Testing the textbook uncertainty estimate for a linear-plus-quadratic potential on the line

(a) A particle on the line has H = −d²/dx² + V with V = 9x² + 9|x| (ħ²/2m = 1). E₀ is its lowest energy. The kinetic energy here is at least (1/4)/⟨x²⟩. Let C be the minimum over s > 0 of F = 1/(4s²) + V(s). Prove or refute the claim E₀ ≥ C.
(b) E₀ is its lowest energy among odd states. The kinetic energy here is at least (9/4)/⟨x²⟩. Let C be the minimum over s > 0 of F = 9/(4s²) + V(s). The rest is as in (a).

Bounds, including those on C, are rounded outwards (lower ones down, upper ones up). Gaps and percentages come from the rounded numbers as printed.

(a) The ground state has no node, so work among even states. By symmetry all formulas are written for x > 0.

Jensen's inequality would settle it if V were convex in x², but 9x is concave in it. Here F = 9s² + 9s + 1/(4s²), and
  s²(F − 31/5) = 9s⁴ + 9s³ − 31s²/5 + 1/4 = (s − 1/3)²(9s² + 15s + 1) + (9/5)(s − 5/18)² ≥ 0
while F(1/3) = 1 + 3 + 9/4 = 25/4 = 6.25. So C is at most that, and at least 31/5 = 6.2.

The state ψ = e^(−a²x²/2) has ⟨xⁿ⁺²⟩/⟨xⁿ⟩ = (n + 1)/(2a²) and ⟨x⟩ = 1/(√π·a), and kinetic energy a²/2. So ⟨H⟩ = a²/2 + 9/(2a²) + 9/(√π·a), which has a minimum near a = 2.11, and a = 2 gives E₀ ≤ 2 + 9/8 + 9/(2√π) = 25/8 + 9/(2√π) < 5.664. That is less than C, so the claim is false.

A valid lower bound. For real W(x), integrating ‖ψ′ + Wψ‖² by parts gives H = A†A + U, with A = d/dx + W and U = V + W′ − W² (W(0) = 0 leaves no boundary term). As A†A ≥ 0, E₀ ≥ inf U, and a number lies under U if the difference can be written with no negative term. With W = ax, U = (9 − a²)x² + 9x + a, and inf U is largest near a = 3.00. For W = 3x,
  W′ = 3 and W² = 9x²
  U = 9x + 3
  U − 3 = 9x ≥ 0
so E₀ ≥ 3.

So 3.000 ≤ E₀ ≤ 5.664, a gap of 47% of the zero-point energy. Numerically (uncertified) E₀ ≈ 5.6337. On the same scale the lower bound misses it by 47%, and the upper by 0.54%. C ≈ 6.2422 lies above the numerical E₀ by 11% of that scale.

(b) Writing ψ = xf(|x|) makes f a radial function in 3 dimensions, with ∇²f = f″ + 2f′/x and weight x². Below, x stands for |x|.

Jensen's inequality would settle it if V were convex in x², but 9x is concave in it. Here F = 9s² + 9s + 9/(4s²), and
  s²(F − 223/15) = 9s⁴ + 9s³ − 223s²/15 + 9/4 = (s − 3/5)²(9s² + 99s/5 + 373/175) + (1849/525)(s − 279/430)² ≥ 0
while F(3/5) = 81/25 + 27/5 + 25/4 = 1489/100 = 14.89. So C is at most that, and at least 223/15 > 14.866.

The state f = e^(−a²x²/2) has ⟨xⁿ⁺²⟩/⟨xⁿ⟩ = (n + 3)/(2a²) and ⟨x⟩ = 2/(√π·a), and kinetic energy 3a²/2. So ⟨H⟩ = 3a²/2 + 27/(2a²) + 18/(√π·a), which has a minimum near a = 1.99, and a = 2 gives E₀ ≤ 6 + 27/8 + 9/√π = 75/8 + 9/√π < 14.453. That is less than C, so the claim is false.

A valid lower bound. For real W(x), integrating ‖f′ + Wf‖² by parts gives H = A†A + U, with A = d/dx + W and U = V + div W − W², where div W = W′ + 2W/x (it is enough to treat f that vanish near x = 0). With W = bx + a, U = (9 − b²)x² + (9 − 2ab)x + 3b − a² + 2a/x, and inf U is largest near a = 0.618 and b = 3.00. For W = 3x + 1/2,
  div W = 9 + 1/x and W² = 9x² + 3x + 1/4
  U = 6x + 35/4 + 1/x
  x(U − 109/8) = 6x² − 39x/8 + 1 = 6(x − 13/32)² + 5/512 ≥ 0
so E₀ ≥ 109/8 = 13.625.

So 13.625 ≤ E₀ ≤ 14.453, a gap of 5.7% of the height above the bottom of the well. Numerically (uncertified) E₀ ≈ 14.4437. On the same scale the lower bound misses it by 5.7%, and the upper by 0.064%. C ≈ 14.8856 lies above the numerical E₀ by 3.1% of that scale.